A particle in an octomino

· · A B
C D E ·
F G H ·

A to H are unit squares. Bound the lowest eigenvalue λ of the continuum −∇² in the lettered region, with ψ = 0 on its walls. How much does λ rise when one square is removed?

Bounds, including those on each rise, are rounded outwards (lower ones down, upper ones up). Gaps and rises come from the printed bounds.

Enlarging the region lowers λ, so the enclosing 4×3 box gives λ ≥ π²(1/16 + 1/9) ≥ 1.713. Rounding it into a disc of the same area 8 also lowers it (Faber–Krahn), so λ ≥ 2.4048²π/8 ≥ 2.271. Along a wall-to-wall chord of length ℓ, the kinetic energy is at least π²/ℓ² per unit probability. Summed over the axis-parallel chords through a point, 1/ℓ² is 1/9 + 1/9 = 2/9 in E and H; 1/9 + 1/4 = 13/36 in A, C, D, F and G; 1/4 + 1 = 5/4 in B. So λ ≥ 2π²/9 ≥ 2.193.

The inscribed 3×2 rectangle CDEFGH gives λ ≤ 13π²/36 ≤ 3.565. A better trial state mixes the normalized ground states of two rectangles, each extended by zero: u₁ on CDEFGH (3×2, level 3.565) and u₂ on AEH (1×3, level 10.97). Where they overlap, (∫uᵢuⱼ, ∫∇uᵢ·∇uⱼ) is (0.290, 0.637) for u₁u₂. These are rounded to the safe side, and ψ = 50u₁ + 3u₂ has ∫ψ² ≥ 2596 and ∫|∇ψ|² ≤ 9202.33, so λ ≤ 3.545.

Hersch's method gives each shared edge its own number p, and adds p∫ψ² over that edge to the energy on one side and −p∫ψ² on the other, which changes nothing in total. Each square then separates into intervals with these Robin coefficients at their ends (∞ at walls), and λ is at least the lowest square's level. The table gives each interval's two coefficients and its ground state, with rounded constants and coordinates measured within the square, and adds up the exact levels, each rounded down.

square | x ends: ground state | y ends: ground state | level ≥
A | (∞, 2.57): sin(2.39x) | (−1.68, ∞): sinh(1.53(1−y)) | 5.721 − 2.339 = 3.382
B | (−2.57, ∞): sinh(2.54(1−x)) | (∞, ∞): sin(πy) | −6.442 + 9.869 = 3.427
C | (∞, −0.66): sin(0.976x) | (−0.02, ∞): sin(1.56(1−y)) | 0.953 + 2.427 = 3.380
D | (0.66, 0.15): cos(0.842x − 0.67) | (0.11, ∞): sin(1.64(1−y)) | 0.708 + 2.682 = 3.390
E | (−0.15, ∞): sin(1.47(1−x)) | (0.13, 1.68): sin(1.11(1−y) + 0.58) | 2.158 + 1.222 = 3.380
F | (∞, −0.69): sin(0.935x) | (∞, 0.02): sin(1.58y) | 0.874 + 2.507 = 3.381
G | (0.69, 0.57): cos(1.07x − 0.57) | (∞, −0.11): sin(1.50y) | 1.135 + 2.242 = 3.377
H | (−0.57, ∞): sin(1.09(1−x)) | (∞, −0.13): sin(1.48y) | 1.184 + 2.200 = 3.384

Hence λ ≥ 3.377, set by G. Subdividing tightens this. Each row below uses the optimal p on its grid for the lower bound, and Rayleigh–Ritz with piecewise biquadratic functions for the upper one. Graded parts grow as 1:3:5:… from both ends.

parts per side | numbers p | functions | lower | upper | gap/upper | time
1 | 9 | 19 | 3.383 | 3.513 | 3.7% | 9 ms
2 equal | 50 | 101 | 3.435 | 3.486 | 1.5% | 20 ms
4 equal | 228 | 457 | 3.458 | 3.481 | 0.66% | 40 ms
8 equal | 968 | 1937 | 3.4695 | 3.4787 | 0.26% | 0.1 s
8 graded | 968 | 1937 | 3.4733 | 3.4780 | 0.14% | 0.1 s
16 graded | 3984 | 7969 | 3.4764 | 3.4778 | 0.040% | 0.4 s

The certificate's 3.377 closes 92% of the gap between Faber–Krahn's 2.271 and the upper bound 3.4778.

Removing a square can only raise λ. The same method encloses the new level, here for six of the squares, favouring the well-occupied ones, beside the (uncertified) probability that each held before. Rises are measured from [3.4764, 3.4778].

removed | probability | lower | upper | rise
B | <0.1% | 3.481 | 3.483 | 0.092% to 0.19%
D | 30% | 8.814 | 8.844 | 153% to 155%
E, which cuts off AB | 13% | 4.697 | 4.702 | 35% to 36%
F | 8.8% | 4.464 | 4.474 | 28% to 29%
G | 29% | 7.632 | 7.673 | 119% to 121%
H | 10% | 4.672 | 4.679 | 34% to 35%